Four spins coupled to three boson modes

X and Z are Pauli matrices, a string is a product of them, and a₁, a₂ and a₃ annihilate bosons. Enclose the lowest eigenvalue E₀ of
  (a) H = −2Z₁Z₃ − 3X₁ − X₂ − 4X₃ − X₄ + a₁†a₁ + (a₁ + a₁†)(Z₁ + Z₂ + Z₃) + 2a₂†a₂ + (a₂ + a₂†)(Z₁ + 2Z₂ + Z₃ + 2Z₄) + 2a₃†a₃ + (a₃ + a₃†)(Z₁ − Z₂ + Z₄)
  (b) H = −2Z₁Z₃ − 4X₁ − 3X₂ − 3X₃ − X₄ + 2a₁†a₁ + (a₁ + a₁†)(Z₁ + Z₂ + Z₃) + a₂†a₂ + (a₂ + a₂†)(2Z₁ − Z₂ − Z₃ + Z₄) + a₃†a₃ + (a₃ + a₃†)(2Z₁ − Z₂ − Z₄)
  (c) H = Z₁Z₃ − X₁ − 3X₂ − 2X₃ − 2X₄ + a₁†a₁ + (a₁ + a₁†)(Z₁ + Z₂ + Z₃) + 2a₂†a₂ + (a₂ + a₂†)(Z₁ − Z₂ + Z₃ + Z₄) + 2a₃†a₃ + (a₃ + a₃†)(Z₁ + Z₂ + Z₄)

Bounds are rounded outwards (lower ones down, upper ones up). Percentages come from the rounded numbers as printed.

(a) A mode of frequency ω that couples to a spin operator Q has ωa†a + (a + a†)Q = ω(a + Q/ω)†(a + Q/ω) − Q²/ω. The first term is nonnegative, and is dropped. Here Q²/ω is
  (Z₁ + Z₂ + Z₃)²/1 = 3 + 2Z₁Z₂ + 2Z₁Z₃ + 2Z₂Z₃, for a₁
  (Z₁ + 2Z₂ + Z₃ + 2Z₄)²/2 = 5 + 2Z₁Z₂ + Z₁Z₃ + 2Z₁Z₄ + 2Z₂Z₃ + 4Z₂Z₄ + 2Z₃Z₄, for a₂
  (Z₁ − Z₂ + Z₄)²/2 = 3/2 − Z₁Z₂ + Z₁Z₄ − Z₂Z₄, for a₃
so H ≥ −19/2 + K, with K = −5Z₁Z₃ − 3X₁ − X₂ − 4X₃ − X₄ − 3Z₁Z₂ − 4Z₂Z₃ − 3Z₁Z₄ − 3Z₂Z₄ − 2Z₃Z₄. On any set of mutually anticommuting strings P, Σ⟨P⟩² ≤ 1, because the operator Σ⟨P⟩P has the mean Σ⟨P⟩² and squares to that same number. These inequalities can be added with weights. The weighted sets
  3 × {X₁, Z₁Z₂}
  2 × {Z₁Z₃, X₁}
  3 × {Z₁Z₃, X₃}
  4 × {X₃, Z₂Z₃}
  2 × {X₁, Z₁Z₄}
  1 × {X₄, Z₁Z₄}
  2 × {X₂, Z₂Z₄}
  1 × {X₄, Z₂Z₄}
  2 × {X₃, Z₃Z₄}
add up to 5⟨Z₁Z₃⟩² + 7⟨X₁⟩² + 2⟨X₂⟩² + 9⟨X₃⟩² + 2⟨X₄⟩² + 3⟨Z₁Z₂⟩² + 4⟨Z₂Z₃⟩² + 3⟨Z₁Z₄⟩² + 3⟨Z₂Z₄⟩² + 2⟨Z₃Z₄⟩² ≤ 20. By Cauchy–Schwarz, with each squared coupling divided by its coefficient in that sum,
  ⟨K⟩² ≤ 20·(25/5 + 9/7 + 1/2 + 16/9 + 1/2 + 9/3 + 16/4 + 9/3 + 9/3 + 4/2) = 30320/63,
so E₀ ≥ −31.4379.

For an upper bound, give the spins (⟨Z⟩, ⟨X⟩) = (−0.96, 0.28), (−1, 0), (−0.96, 0.28), (−1, 0), so that ⟨Q⟩ is −2.92 for a₁, −5.92 for a₂ and −0.96 for a₃. A coherent state with a = −⟨Q⟩/ω adds −⟨Q⟩²/ω, and ⟨H⟩ = −2·(−0.96)·(−0.96) − 3·0.28 − 4·0.28 − 8.5264 − 0.5·35.0464 − 0.5·0.9216 = −30.3136.

Hence −31.4379 ≤ E₀ ≤ −30.3136, a gap of 3.7% of the trial energy's depth below the mean over all spin states with no bosons (at 0).

(b) Here Q²/ω is
  (Z₁ + Z₂ + Z₃)²/2 = 3/2 + Z₁Z₂ + Z₁Z₃ + Z₂Z₃, for a₁
  (2Z₁ − Z₂ − Z₃ + Z₄)²/1 = 7 − 4Z₁Z₂ − 4Z₁Z₃ + 4Z₁Z₄ + 2Z₂Z₃ − 2Z₂Z₄ − 2Z₃Z₄, for a₂
  (2Z₁ − Z₂ − Z₄)²/1 = 6 − 4Z₁Z₂ − 4Z₁Z₄ + 2Z₂Z₄, for a₃
so H ≥ −29/2 + K, with K = Z₁Z₃ − 4X₁ − 3X₂ − 3X₃ − X₄ + 7Z₁Z₂ − 3Z₂Z₃ + 2Z₃Z₄. The weighted sets
  8 × {X₁, Z₁Z₂}
  4 × {X₂, Z₁Z₂}
  2 × {Z₁Z₃, X₃}
  2 × {X₂, Z₂Z₃}
  3 × {X₃, Z₂Z₃}
  1 × {X₃, Z₃Z₄}
  2 × {X₄, Z₃Z₄}
add up to 2⟨Z₁Z₃⟩² + 8⟨X₁⟩² + 6⟨X₂⟩² + 6⟨X₃⟩² + 2⟨X₄⟩² + 12⟨Z₁Z₂⟩² + 5⟨Z₂Z₃⟩² + 3⟨Z₃Z₄⟩² ≤ 22. By Cauchy–Schwarz,
  ⟨K⟩² ≤ 22·(1/2 + 16/8 + 9/6 + 9/6 + 1/2 + 49/12 + 9/5 + 4/3) = 8723/30,
so E₀ ≥ −31.5519.

For an upper bound, give the spins (⟨Z⟩, ⟨X⟩) = (−0.96, 0.28), (0.96, 0.28), (0.96, 0.28), (−0.96, 0.28), so that ⟨Q⟩ is 0.96 for a₁, −4.8 for a₂ and −1.92 for a₃. Then ⟨H⟩ = −2·(−0.96)·0.96 − 4·0.28 − 3·0.28 − 3·0.28 − 0.28 − 0.5·0.9216 − 23.04 − 3.6864 = −28.424.

Hence −31.5519 ≤ E₀ ≤ −28.424, a gap of 11% of the trial energy's depth below the mean over all spin states with no bosons (at 0).

(c) Here Q²/ω is
  (Z₁ + Z₂ + Z₃)²/1 = 3 + 2Z₁Z₂ + 2Z₁Z₃ + 2Z₂Z₃, for a₁
  (Z₁ − Z₂ + Z₃ + Z₄)²/2 = 2 − Z₁Z₂ + Z₁Z₃ + Z₁Z₄ − Z₂Z₃ − Z₂Z₄ + Z₃Z₄, for a₂
  (Z₁ + Z₂ + Z₄)²/2 = 3/2 + Z₁Z₂ + Z₁Z₄ + Z₂Z₄, for a₃
so H ≥ −13/2 + K, with K = −2Z₁Z₃ − X₁ − 3X₂ − 2X₃ − 2X₄ − 2Z₁Z₂ − Z₂Z₃ − 2Z₁Z₄ − Z₃Z₄. The weighted sets
  2 × {X₂, Z₁Z₂}
  1 × {Z₁Z₃, X₁}
  1 × {Z₁Z₃, X₃}
  1 × {X₂, Z₂Z₃}
  2 × {X₄, Z₁Z₄}
  1 × {X₃, Z₃Z₄}
add up to 2⟨Z₁Z₃⟩² + ⟨X₁⟩² + 3⟨X₂⟩² + 2⟨X₃⟩² + 2⟨X₄⟩² + 2⟨Z₁Z₂⟩² + ⟨Z₂Z₃⟩² + 2⟨Z₁Z₄⟩² + ⟨Z₃Z₄⟩² ≤ 8. By Cauchy–Schwarz,
  ⟨K⟩² ≤ 8·(4/2 + 1 + 9/3 + 4/2 + 4/2 + 4/2 + 1 + 4/2 + 1) = 128,
so E₀ ≥ −13/2 − 8√2 ≥ −17.8138.

For an upper bound, give the spins (⟨Z⟩, ⟨X⟩) = (−1, 0), (−0.96, 0.28), (−0.96, 0.28), (−0.96, 0.28), so that ⟨Q⟩ is −2.92 for a₁, −1.96 for a₂ and −2.92 for a₃. Then ⟨H⟩ = (−1)·(−0.96) − 3·0.28 − 2·0.28 − 2·0.28 − 8.5264 − 0.5·3.8416 − 0.5·8.5264 = −15.7104.

Hence −17.8138 ≤ E₀ ≤ −15.7104, a gap of 13% of the trial energy's depth below the mean over all spin states with no bosons (at 0).